The first gap of the optical superlattice −6 cos 2x − 5 cos 4x + 8 cos 6x

An atom on the infinite line has H = −d²/dx² + V with V = −6 cos 2x − 5 cos 4x + 8 cos 6x, of period π, in recoil units. Bound the gap between bands 1 and 2.

Bounds are rounded outwards (lower ones down, upper ones up). Percentages, and bounds on the gap for this V, come from the printed numbers.

V is even, so by Floquet theory gap n lies between the levels aₙ and bₙ that grow out of cos nx and sin nx. Here they are a₁ and b₁, of antiperiod π. Subdividing the period proves V ≥ v = −9.97, against −19 from the amplitudes alone.

a₁ is the lowest level among cos x, cos 3x, cos 5x, …, where
V cos x = −3 cos x − 5.5 cos 3x + 1.5 cos 5x + 4 cos 7x
V cos 3x = −5.5 cos x + 4 cos 3x − 3 cos 5x − 2.5 cos 7x + 4 cos 9x
V cos 5x = 1.5 cos x − 3 cos 3x − 3 cos 7x − 2.5 cos 9x + 4 cos 11x
Twice the mean of f(H − E)g, for f and g up to cos 5x, is the matrix

  [−2 − E, −5.5, 1.5]
  [−5.5, 13 − E, −3]
  [1.5, −3, 25 − E]

At E = −3.8 its pivots in Gaussian elimination (exact in sign) are 1.80, −0.00556 and 479. As one is negative, min–max gives a₁ < −3.8. On the omitted waves H − E ≥ q² + v − E, where q ≥ 7 is the wave number. So the Schur complement is at least the matrix minus Σ uuᵀ/(q² + v − E), with u each wave's column of couplings. For the lower bound take E = −4.06:

omitted | u | denominator
cos 7x | (4, −2.5, −3) | 49 − 9.97 + 4.06 = 43.09
cos 9x | (0, 4, −2.5) | 81 − 9.97 + 4.06 = 75.09
cos 11x | (0, 0, 4) | 121 − 9.97 + 4.06 = 115.09

The entries that change are
(1, 1): 2.06 − 16/43.09 ≈ 1.688684
(1, 2): −5.5 + 10/43.09 ≈ −5.267928
(1, 3): 1.5 + 12/43.09 ≈ 1.778487
(2, 2): 17.06 − 6.25/43.09 − 16/75.09 ≈ 16.701877
(2, 3): −3 − 7.5/43.09 + 10/75.09 ≈ −3.040881
(3, 3): 29.06 − 9/43.09 − 6.25/75.09 − 16/115.09 ≈ 28.628880

The pivots become 1.69, 0.268 and 3.33. As none is negative, a₁ ≥ −4.06.

b₁ is the lowest level among sin x, sin 3x, sin 5x, …, where
V sin x = 3 sin x − 0.5 sin 3x − 6.5 sin 5x + 4 sin 7x
V sin 3x = −0.5 sin x − 4 sin 3x − 3 sin 5x − 2.5 sin 7x + 4 sin 9x
V sin 5x = −6.5 sin x − 3 sin 3x − 3 sin 7x − 2.5 sin 9x + 4 sin 11x
Up to sin 5x the matrix is

  [4 − E, −0.5, −6.5]
  [−0.5, 5 − E, −3]
  [−6.5, −3, 25 − E]

At E = 1.61 its pivots are 2.39, 3.29 and −0.0735. As one is negative, b₁ < 1.61. For the lower bound take E = 1.5:

omitted | u | denominator
sin 7x | (4, −2.5, −3) | 49 − 9.97 − 1.5 = 37.53
sin 9x | (0, 4, −2.5) | 81 − 9.97 − 1.5 = 69.53
sin 11x | (0, 0, 4) | 121 − 9.97 − 1.5 = 109.53

The entries that change are
(1, 1): 2.5 − 16/37.53 ≈ 2.073674
(1, 2): −0.5 + 10/37.53 ≈ −0.233546
(1, 3): −6.5 + 12/37.53 ≈ −6.180256
(2, 2): 3.5 − 6.25/37.53 − 16/69.53 ≈ 3.103350
(2, 3): −3 − 7.5/37.53 + 10/69.53 ≈ −3.056017
(3, 3): 23.5 − 9/37.53 − 6.25/69.53 − 16/109.53 ≈ 23.024224

The pivots become 2.07, 3.08 and 0.0298. As none is negative, b₁ ≥ 1.5.

So 5.3 ≤ b₁ − a₁ ≤ 5.67. With other numbers of waves in each sector:

waves | a₁ | b₁ | uncertainty/gap | time
1 | [−7.3, −1.9] | [−1.1, 4.1] | 192% | 3 ms
2 | [−4.06, −3.80] | [0.1, 3.8] | 72% | 2 ms
3 | [−4.06, −3.80] | [1.50, 1.61] | 6.7% | 3 ms
4 | [−4.021, −3.992] | [1.515, 1.540] | 0.98% | 3 ms
5 | [−4.01732, −4.01696] | [1.516, 1.532] | 0.30% | 2 ms
6 | [−4.01730, −4.01704] | [1.517812, 1.517879] | 0.0059% | 2 ms
7 | [−4.017288, −4.017265] | [1.5178148, 1.5178235] | 0.00057% | 2 ms

The gap therefore lies in [5.5350798, 5.5351115].

A band's Wannier function is centred on x = 0 if its two edges have the same parity, and on π/2 otherwise (Kohn, Zak). Certified with up to 24 waves, and rounded outwards:

band | bottom | top | centre
1 | a₀ ≥ −4.052 | a₁ ≤ −4.017 | 0
2 | b₁ ≥ 1.517 | b₂ ≤ 2.303 | 0
3 | a₂ ≥ 3.478 | b₃ ≤ 4.709 | π/2

Changing one amplitude:

amplitude of cos 6x | a₁ − b₁
−8 | [−10.8, −10.7]
0 | [−8.27, −8.26]
4 | [−6.88, −6.87]
8 | [−5.54, −5.53]
16 | [−3.38, −3.37]
24 | [−2.02, −2.01]